The best order of 4 unequal ions in a linear harmonic trap

4 classical particles move on the x axis: 1 of kind A (charge q = 1, trap energy 0.5x²), 2 of kind B (charge q = 2, trap energy 1.5x²) and 1 of kind C (charge q = 3, trap energy x²). A pair at distance r adds qq′/r. Find the order in the ground state, and enclose its energy E₀.

Bounds, including the cost of other orders, are rounded outwards (lower ones down, upper ones up), and the closest rival's energy down and its slack up. Percentages come from the printed bounds.

Clusters first. Write each trap energy as kx²/2. The k total 9, so Lagrange's identity bounds the trap energy below by Σ_pairs kk′r²/18, and each pair can be minimized alone.
pair | number | energy | best r | minimum
AB | 2 | (1/6)r² + 2/r | 1.817 | 1.6510
AC | 1 | (1/9)r² + 3/r | 2.381 | 1.8899
BB | 1 | (1/2)r² + 4/r | 1.587 | 3.7798
BC | 2 | (1/3)r² + 6/r | 2.08 | 4.3267
So E₀ ≥ 17.62. The sum of a triple's three such pair energies has the minimum (certified as below) ABB 7.610 (×1), ABC 8.232 (×2), BBC 13.395 (×1). Each pair lies in 2 triples, and dividing the total by 2 gives E₀ ≥ 18.73.

In a fixed order each pair energy is convex in x′ − x, so it lies above its tangent at trial positions, a constant force qq′/r². The particles then decouple. With G the net force on one from the others, minimizing kx²/2 − Gx gives E ≥ E_trial − Σ (kx − G)²/(2k) for that whole order. Take ABBC at −2, −0.8, 0.3, 1.8. For each later particle, a row gives the distance, the pair energy and the force on that particle.
A₁ | 1.2, 1.667, 1.389 | 2.3, 0.87, 0.378 | 3.8, 0.789, 0.208
B₂ | 1.1, 3.636, 3.306 | 2.6, 2.308, 0.888
B₃ | 1.5, 4, 2.667
particle | G | kx | slack
A₁ | −1.975 | −2 | 0.00031
B₂ | −2.805 | −2.4 | 0.027
B₃ | 1.017 | 0.9 | 0.0023
C₄ | 3.763 | 3.6 | 0.0066
The rows' pair energies sum to 3.326 + 5.944 + 4, and the trap adds 6.335. The minimum for ABBC is therefore in [19.568, 19.605].

trial for ABBC | lower | upper | gap/E₀
equal spacing 1.3 from −2.15, matched to the equilibrium | 18.5 | 19.9 | 7.1%
equilibrium rounded to 0.1 | 19.568 | 19.605 | 0.19%
equilibrium rounded to 0.01 | 19.59542 | 19.59602 | 0.0031%
equilibrium rounded to 0.001 | 19.59589931 | 19.59590024 | 4.7×10⁻⁶%
Measured from the final upper bound, the cluster bounds leave 10% and 4.4%.

The closest rival, BBAC, taken at −1.3, −0.2, 0.7, 1.9, has the unbalanced forces −0.492, 0.076, 0.186, 0.23, so it can't go below its energy less its slack, 20.540 − 0.072 = 20.468. Certifying all 6 orders (up to reflection) at their equilibria, in interval arithmetic, took under 0.01 s.
rank | order | spacings | E, at least
1 | ABBC | 1.18, 1.14, 1.52 | 19.59590007
2 | BBAC | 1.15, 0.93, 1.21 | 20.520
3 | BABC | 0.90, 0.89, 1.50 | 20.64
4 | ACBB | 1.24, 1.35, 1.16 | 21.02
5 | ABCB | 1.16, 1.25, 1.26 | 21.98
6 | BACB | 0.88, 1.02, 1.24 | 23.11
The first equilibrium's energy is at most 19.59590008. So 19.59590007 ≤ E₀ ≤ 19.59590008, and the ground state is ABBC. Any inequivalent order costs at least 0.92 more, about 4.7% of E₀.